Quantum bond vibrations in a C₁₈H₁₂²⁻ skeleton with one five-membered ring, two six-membered rings and one seven-membered ring

In a Su–Schrieffer–Heeger model without Coulomb terms, 20 π electrons in all, each of spin ½, move on 18 carbon atoms, bonded along 1–2–3–4–5–6–7–8–9–1, 2–7, 5–13–14–15–16–17–18–12–13, 6–10–11–12. The one-electron matrix h has −t on each of the 21 bonds, and each t is the coordinate of its own untruncated oscillator, with the potential (t − 1)²/κ and the quantum ω. In units of an unstrained bond's hopping, κ = 1 and ω = 0.05. Enclose the ground energy E, counted from the free oscillators' zero-point energy.

Bounds are rounded outwards (lower ones down, upper ones up), and both terms of a bond's energy are rounded so as to lower it. The tables' gaps come from the printed numbers.

At t = 1, det(x + h) = x¹⁸ − 21x¹⁶ + 180x¹⁴ − 2x¹³ − 820x¹² + 26x¹¹ + 2162x¹⁰ − 124x⁹ − 3356x⁸ + 276x⁷ + 2971x⁶ − 294x⁵ − 1370x⁴ + 132x³ + 273x² − 16x − 16. The occupied Hückel levels are −2.503, −2.169, −1.716, −1.552, −1.315, −1.235, −0.897, −0.638, −0.343, 0.274, which before rounding give −24.187. A Lewis structure that doubles 1–9, 2–3, 4–5, 6–10, 7–8, 11–12, 13–14, 15–16, at t = 2, gives E ≤ −8·3 = −24.

At any geometry the electrons' energy is at least −tr|X| + 2μ, with X = h − μ, and tr|X| ≤ tr(A + XA⁻¹X)/2 for every matrix A > 0. That is quadratic in the t's, so H lies above a set of softened harmonic oscillators. For μ = 0 and a diagonal A, each atom adds −A/2. A bond gains −ct², with c the mean of 1/A on its two atoms, and its ground energy is −c/(1 − κc) + (ω/2)(√(1 − κc) − 1).
A = 2.5, as in McClelland's bound, gives E ≥ −18·1.25 − 21(0.6667 + 0.0057) = −36.6204. Better, take A = 2.4 on the twelve atoms with two bonds and 2.8 on the six atoms with three bonds:
eight bonds of type 2–2: c = 5/12, 1 − κc = 7/12, energy −0.7143 − 0.006
eight bonds of type 2–3: c = 65/168, 1 − κc = 103/168, energy −0.6311 − 0.0055
five bonds of type 3–3: c = 5/14, 1 − κc = 9/14, energy −0.5556 − 0.005
So E ≥ −(12·2.4 + 6·2.8)/2 − 8·0.7203 − 8·0.6366 − 5·0.5606 = −36.4582.

From above, relaxing the bonds to t = 1 + κp, with p the bond order, moves the levels to −3.88, −3.39, −2.77, −2.49, −2.10, −1.94, −1.46, −0.97, −0.66, 0.28, at an elastic cost of 7.321. From the unrounded levels, that determinant gives E ≤ −31.435, and mixing in states with one phonon and one electron–hole pair gives E ≤ −31.486 (50 ms). The unrounded levels' HOMO–LUMO gap goes from 0.240 to 0.755. The tables give upper minus lower bound relative to the upper bound's gain over Hückel, here 7.299. The choice A = |X|, with μ at the Fermi level, makes the inequality exact at one geometry. At the relaxed one its diagonal is 2.18, 2.50, 2.14, 2.18, 2.42, 2.44, 2.47, 2.18, 2.26, 2.11, 2.16, 2.39, 2.38, 1.93, 2.19, 1.94, 2.18, 2.01. The first two rows are worked above, and the last bound is a separate certificate with a full matrix A.
A | E ≥ | gap
a number | −36.6204 | 70%
by number of bonds | −36.4582 | 68%
|X| with every t ≈ 1.57 | no bound: the oscillators are unstable | undefined
|X| at the relaxed geometry | no bound: the oscillators are unstable | undefined
optimized (0.6 s) | −31.759 | 3.7%

The optimized A leaves frequencies of 0.03 to 0.79 times ω. Against the determinant it loses 0.324, 32% of that in the potential's minimum and 68% in zero-point energy, while the phonon admixture gains 0.051. Uncertified:
bonds | Hückel p | relaxed t | mean t in the lower bound
1–2 | 0.58 | 1.60 | 1.59
1–9 | 0.65 | 1.65 | 1.66
2–3 | 0.49 | 1.43 | 1.45
2–7 | 0.52 | 1.54 | 1.52
3–4 | 0.77 | 1.82 | 1.79
4–5 | 0.51 | 1.45 | 1.47
5–6 | 0.49 | 1.52 | 1.54
5–13 | 0.56 | 1.57 | 1.53
6–7 | 0.45 | 1.41 | 1.42
6–10 | 0.63 | 1.64 | 1.58
7–8 | 0.59 | 1.61 | 1.60
8–9 | 0.65 | 1.65 | 1.65
10–11 | 0.61 | 1.61 | 1.66
11–12 | 0.64 | 1.68 | 1.61
12–13 | 0.56 | 1.57 | 1.50
12–18 | 0.36 | 1.26 | 1.41
13–14 | 0.43 | 1.42 | 1.48
14–15 | 0.69 | 1.67 | 1.64
15–16 | 0.61 | 1.66 | 1.59
16–17 | 0.54 | 1.43 | 1.53
17–18 | 0.76 | 1.85 | 1.70

one change | range of relaxed t | E ≥, relaxed A | E ≥, optimized A | E ≤ | gap
ω = 0.03 | as above | unstable | −31.673 | −31.466 | 2.8%
ω = 0.3 | as above | unstable | −32.784 | −31.695 | 15%
ω = 0.5 | as above | unstable | −33.515 | −31.828 | 22%
ω = 1 | as above | unstable | −35.156 | −32.090 | 39%
κ = 0.1 | 1.04 to 1.08 | −24.945 | −24.944 | −24.914 | 4.1%
κ = 0.2 | 1.07 to 1.16 | −25.700 | −25.698 | −25.640 | 4.0%
κ = 0.3 | 1.10 to 1.24 | −26.454 | −26.449 | −26.368 | 3.7%
κ = 1.2 | 1.28 to 2.05 | unstable | −33.305 | −32.958 | 4.0%
κ = 1.5 | 1.32 to 2.37 | unstable | −35.643 | −35.178 | 4.2%